Testing seven moments of three qubits

X, Y, Z are Pauli matrices. Does any state have these means?
  (a) ⟨X₂⟩ = 0.7, ⟨X₁X₃⟩ = 0.9, ⟨Y₁Y₃⟩ = 0.5, ⟨Z₁Z₃⟩ = −0.8, ⟨Y₁X₂Y₃⟩ = 0.7, ⟨Z₁X₂X₃⟩ = 0.3, ⟨Z₁X₂Z₃⟩ = −0.7
  (b) ⟨X₂⟩ = 0.5, ⟨X₁X₃⟩ = 0.8, ⟨Y₁Y₃⟩ = −0.4, ⟨Z₁Z₃⟩ = 0.4, ⟨Y₁X₂Y₃⟩ = −0.1, ⟨Z₁X₂X₃⟩ = −0.1, ⟨Z₁X₂Z₃⟩ = 0.1
  (c) ⟨X₂⟩ = 0.2, ⟨X₁X₃⟩ = −0.2, ⟨Y₁Y₃⟩ = −0.2, ⟨Z₁Z₃⟩ = −0.2, ⟨Y₁X₂Y₃⟩ = 0.8, ⟨Z₁X₂X₃⟩ = −0.8, ⟨Z₁X₂Z₃⟩ = −0.2
  (d) ⟨X₂⟩ = 0.9, ⟨X₁X₃⟩ = −0.2, ⟨Y₁Y₃⟩ = 0.6, ⟨Z₁Z₃⟩ = 0.1, ⟨Y₁X₂Y₃⟩ = 0.1, ⟨Z₁X₂X₃⟩ = 0.3, ⟨Z₁X₂Z₃⟩ = −0.3

(a) For A = x₁ + x₂·X₂ + x₃·Z₁Z₃ + x₄·Y₁Y₃ + x₅·iX₂Y₃ with real x, every state has ⟨A†A⟩ = xᵀMx ≥ 0. Here Mᵢⱼ is the real part of ⟨Oᵢ†Oⱼ⟩, for the operators O in A:
  M₁₁ = 1; M₁₂ = ⟨X₂⟩; M₁₃ = ⟨Z₁Z₃⟩; M₁₄ = ⟨Y₁Y₃⟩; M₁₅ = 0
  M₂₂ = 1; M₂₃ = ⟨Z₁X₂Z₃⟩; M₂₄ = ⟨Y₁X₂Y₃⟩; M₂₅ = 0
  M₃₃ = 1; M₃₄ = −⟨X₁X₃⟩; M₃₅ = ⟨Z₁X₂X₃⟩
  M₄₄ = 1; M₄₅ = 0
  M₅₅ = 1
With the given numbers, M = [[1, 0.7, −0.8, 0.5, 0], [0.7, 1, −0.7, 0.7, 0], [−0.8, −0.7, 1, −0.9, 0.3], [0.5, 0.7, −0.9, 1, 0], [0, 0, 0.3, 0, 1]]. No principal 2 × 2 minor is negative. Completing squares,
  10xᵀMx = (1/10)(3x₃ + 10x₅)² + (1/10)(10x₁ + 7x₂ − 8x₃ + 5x₄)² + (1/30)(7x₂ − 10x₃ + 15x₄)² + (1/195)(26x₂ + 7x₃)² − (23/26)x₃².

The squared forms are independent, so a negative coefficient makes xᵀMx negative for some x, and no state has these means. For example, A = 2 − X₂ + 3Z₁Z₃ + 2Y₁Y₃ − iX₂Y₃ demands 19 − 4⟨X₂⟩ + 12⟨Z₁Z₃⟩ + 8⟨Y₁Y₃⟩ − 6⟨Z₁X₂Z₃⟩ − 4⟨Y₁X₂Y₃⟩ − 12⟨X₁X₃⟩ − 6⟨Z₁X₂X₃⟩ ≥ 0, but 19 − 4·0.7 + 12·(−0.8) + 8·0.5 − 6·(−0.7) − 4·0.7 − 12·0.9 − 6·0.3 = −0.6.

(b) With the given numbers, M = [[1, 0.5, 0.4, −0.4, 0], [0.5, 1, 0.1, −0.1, 0], [0.4, 0.1, 1, −0.8, −0.1], [−0.4, −0.1, −0.8, 1, 0], [0, 0, −0.1, 0, 1]]. Completing squares,
  10xᵀMx = (1/10)(−x₃ + 10x₅)² + (1/10)(10x₁ + 5x₂ + 4x₃ − 4x₄)² + (1/30)(15x₂ − 2x₃ + 2x₄)² + (1/465)(−47x₃ + 62x₄)² + (1059/310)x₃².

No square has a negative coefficient, which proves nothing by itself. But the means are those of |↑↑↑⟩ + |↑↑↓⟩ + 3|↑↓↑⟩ + 2|↓↑↑⟩ + |↓↓↑⟩ + 2|↓↓↓⟩ (with Z = 1 on ↑), of squared norm 20.

(c) With the given numbers, M = [[1, 0.2, −0.2, −0.2, 0], [0.2, 1, −0.2, 0.8, 0], [−0.2, −0.2, 1, 0.2, −0.8], [−0.2, 0.8, 0.2, 1, 0], [0, 0, −0.8, 0, 1]]. Completing squares,
  5xᵀMx = (1/5)(−4x₃ + 5x₅)² + (1/5)(5x₁ + x₂ − x₃ − x₄)² + (2/5)(−x₂ + 2x₃ + x₄)² + (1/110)(22x₂ + 23x₄)² − (9/22)x₄².

No state has these means: A = 1 − 3X₂ − 3Z₁Z₃ + 3Y₁Y₃ − 2iX₂Y₃ demands 32 − 6⟨X₂⟩ − 6⟨Z₁Z₃⟩ + 6⟨Y₁Y₃⟩ + 18⟨Z₁X₂Z₃⟩ − 18⟨Y₁X₂Y₃⟩ + 18⟨X₁X₃⟩ + 12⟨Z₁X₂X₃⟩ ≥ 0, but 32 − 6·0.2 − 6·(−0.2) + 6·(−0.2) + 18·(−0.2) − 18·0.8 + 18·(−0.2) + 12·(−0.8) = −0.4.

(d) With the given numbers, M = [[1, 0.9, 0.1, 0.6, 0], [0.9, 1, −0.3, 0.1, 0], [0.1, −0.3, 1, 0.2, 0.3], [0.6, 0.1, 0.2, 1, 0], [0, 0, 0.3, 0, 1]]. Completing squares,
  10xᵀMx = (1/10)(3x₃ + 10x₅)² + (1/10)(10x₁ + 9x₂ + x₃ + 6x₄)² + (1/190)(19x₂ − 39x₃ − 44x₄)² + (1/35910)(189x₃ − 1450x₄)² − (11782/189)x₄².

No state has these means: A = 2 − 2X₂ − Z₁Z₃ − Y₁Y₃ demands 10 − 8⟨X₂⟩ − 4⟨Z₁Z₃⟩ − 4⟨Y₁Y₃⟩ + 4⟨Z₁X₂Z₃⟩ + 4⟨Y₁X₂Y₃⟩ − 2⟨X₁X₃⟩ ≥ 0, but 10 − 8·0.9 − 4·0.1 − 4·0.6 + 4·(−0.3) + 4·0.1 − 2·(−0.2) = −0.4.